Sums of squares for the gap of a 5-state chain with a matrix-product ground state

On an infinite chain with the states |0⟩, |1⟩, |2⟩, |3⟩, |4⟩, Ω has amplitudes ⋯A(s₁)A(s₂)⋯, where
A(0) = [[0,1,0], [0,0,1], [1,0,0]]
A(1) = [[0,1,0], [0,0,2], [−1,0,0]]
A(2) = [[0,0,2], [−1,0,0], [0,−2,0]]
A(3) = [[1,0,0], [0,1,0], [0,0,1]]
A(4) = [[0,0,1], [1,0,0], [0,1,0]]
In H = Σhᵢ, each h projects 2 adjacent sites on the kernel of their density matrix in Ω. Bound the bulk gap Δ.

All bounds are rounded outwards (lower ones down, upper ones up). The percentage width comes from the printed bounds, as does the percentage after “at least”, which is rounded down.

The entries of A(s₁)A(s₂) give the 2-site states that occur in Ω:
(1,1): −|02⟩ + |04⟩ − |12⟩ + |14⟩ + 2|20⟩ − 2|21⟩ + |33⟩ + |40⟩ − |41⟩
(1,2): |03⟩ + |13⟩ − 4|22⟩ + 2|24⟩ + |30⟩ + |31⟩ − 2|42⟩ + |44⟩
(1,3): |00⟩ + 2|01⟩ + |10⟩ + 2|11⟩ + 2|23⟩ + 2|32⟩ + |34⟩ + |43⟩
(2,1): |00⟩ − |01⟩ + 2|10⟩ − 2|11⟩ − |23⟩ − |32⟩ + |34⟩ + |43⟩
(2,2): −2|02⟩ + |04⟩ − 4|12⟩ + 2|14⟩ − |20⟩ − |21⟩ + |33⟩ + |40⟩ + |41⟩
(2,3): |03⟩ + 2|13⟩ − 2|22⟩ − |24⟩ + |30⟩ + 2|31⟩ + 2|42⟩ + |44⟩
(3,1): |03⟩ − |13⟩ + 2|22⟩ − 2|24⟩ + |30⟩ − |31⟩ − |42⟩ + |44⟩
(3,2): |00⟩ + |01⟩ − |10⟩ − |11⟩ − 2|23⟩ − 2|32⟩ + |34⟩ + |43⟩
(3,3): 2|02⟩ + |04⟩ − 2|12⟩ − |14⟩ − 2|20⟩ − 4|21⟩ + |33⟩ + |40⟩ + 2|41⟩
They span 9 of 25 dimensions. Products of length 2 span all 3×3 matrices and 3 sites have exactly 9 zero-energy states. So on any longer stretch those differ only by their end indices, and Ω is the infinite chain's only one. The range of h, split into the parts P that it does not mix, is the orthogonal complement, spanned by these vectors:
P₁: |00⟩ − |34⟩; |00⟩ − |43⟩; |23⟩ − |32⟩; |00⟩ − 3|01⟩ − 2|10⟩ + |11⟩ + |23⟩ + 2|34⟩ + |43⟩; |00⟩ − 2|01⟩ + |10⟩ + 4|11⟩ − 2|23⟩ − |32⟩
P₂: |04⟩ − |33⟩; |04⟩ − |40⟩; |04⟩ + |12⟩ + |14⟩ + |41⟩; |04⟩ − |14⟩ + |21⟩ + |33⟩ + |40⟩; 3|02⟩ − |12⟩ + 2|14⟩ + |20⟩ + |21⟩; |02⟩ + |14⟩ − 2|20⟩ + |33⟩ − 3|41⟩
P₃: |03⟩ − |30⟩; |03⟩ − |44⟩; |13⟩ − |31⟩; |03⟩ + |13⟩ + |22⟩ + |24⟩; 4|03⟩ − 8|13⟩ − 3|22⟩ + 6|24⟩ + 4|30⟩ − 8|31⟩ + 10|42⟩ + 4|44⟩

The transfer map E(X) = ΣA(s)XA(s)ᵀ is [[1,2,5], [2,1,5], [2,5,1]] on X₁₁,X₂₂,X₃₃ and [[1,3,−1], [3,1,−1], [0,−3,1]] on X₁₂,X₂₃,X₃₁ (likewise transposed). From (x + 4)(x + 2)²(x + 1)(x − 8)(x² − 5x + 1)² = 0 its top eigenvalue is λ = 8, with left eigenvector L = diag(8, 13, 15) and right R = diag(1, 1, 1). The next in modulus is 4.79, so the correlation length is 1.95.

One site has density matrix [[36,19,0,0,0], [19,75,0,0,0], [0,0,105,0,−27], [0,0,0,36,0], [0,0,−27,0,36]]/288. A single mode Σₓe^(ikx)(Oₓ − ⟨O⟩)Ω is orthogonal to Ω, so Δ is at most its energy f/S, where f and S are the Fourier sums over all x of ⟨O₀†HOₓ⟩ and of the connected Cₓ = ⟨O₀†Oₓ⟩. Cₓ and S come from unrounded values. The 9 best distinct bounds from the |s⟩⟨t|, with k the best multiple of π/2 or π/3 for each O:
O | ⟨O⟩ | C₀, C₁, C₂ | f | k | S | Δ ≤
|0⟩⟨4| | 0 | 1/8, 1/64, 43/18432 | 0.142 + 0.000795 cos k | 0 | 601/3600 | 0.856
|1⟩⟨0| | 19/288 | 0.121, −0.0152, 0.0107 | 0.13093 − 0.0053746 cos k | π | 0.19576 | 0.697
|1⟩⟨2| | 0 | 35/96, 47/576, 5/144 | 0.390 + 0.0856 cos k | 0 | 0.722 | 0.659
|1⟩⟨3| | 0 | 1/8, 25/768, 0.0176 | 0.1274 + 0.02904 cos k | 0 | 0.2792 | 0.561
|2⟩⟨0| | 0 | 1/8, −25/1152, 23/6144 | 0.1063 − 0.02115 cos k | π | 155/864 | 0.711
|2⟩⟨1| | 0 | 25/96, 47/576, 5/144 | 0.197 + 0.0470 cos k | 0 | 889/1440 | 0.396
|2⟩⟨3| | 0 | 1/8, 35/768, 0.0247 | 0.0999 + 0.0210 cos k | 0 | 0.340 | 0.356
|2⟩⟨4| | −3/32 | 119/1024, −193/9216, 65/9216 | 0.1071 − 0.01190 cos k | π | 0.1844 | 0.646
|3⟩⟨1| | 0 | 25/96, 25/768, 0.0176 | 0.3690 − 0.01475 cos k | 0 | 0.4146 | 0.855
Optimizing a plane wave of one tensor B that replaces the A's on 1, 2, 3 sites (36, 180, 900 parameters, 5 s) gives Δ ≤ 0.0761, 0.0649, 0.0641 at k = 0.

Lower bounds. Let εₘ be the least nonzero level of m consecutive terms with open ends. Terms more than 1 apart commute, so their products are ≥ 0, and ‖h‖ ≤ 1. Squaring the block and adding its translates, as Knabe did, then gives Δ ≥ (mεₘ − 1)/(m − 1), which no length below makes positive. More flexibly, a semidefinite program makes Σᵢⱼhᵢhⱼ/(m − |i − j|) − γΣhᵢ/m + Y⊗1 − 1⊗Y ≥ 0 on the block, where Y acts on the excited states of m − 1 terms, within each class of strings that they connect. Over all translates Y cancels and only distant products are missing, so H² ≥ γH and Δ ≥ γ.
m | largest matrix | εₘ ≥ | unknowns in Y | γ | seconds
2 | 42 | 0.1241 | 51 | fails (≈ −0.47) | 0.06
3 | 209 | 0.1224 | 2301 | 0.0200 | 5

What mattered at m = 3. Each version of that inequality is limited by a worst block state (uncertified), whose products at distance 0, 1, … add up to about the best γ, in units of its energy. With Y = 0 it has 13, 52, 35% of its energy on successive terms, whereas Y forces equal shares.
version | % of its energy in the leading parts of h | products by distance | γ
Y = 0 | P₂: 43, P₃: 31, P₁: 26 | 1.000, −1.324, 0.052 | none
no products beyond distance 1 | P₂: 51, P₃: 25, P₁: 24 | 1.000, −1.202 | none
full | P₂: 49, P₃: 29, P₁: 22 | 1.0000, −1.0489, 0.0689 | 0.0200
The best trial state puts 21, 49, 30% of its energy in P₁, P₂, P₃.

So 0.0200 ≤ Δ ≤ 0.0641, a width of 69% of the upper bound. The level ε₃ exceeds Δ by at least 90%. A ring of 6 sites has gap 0.0585 (uncertified).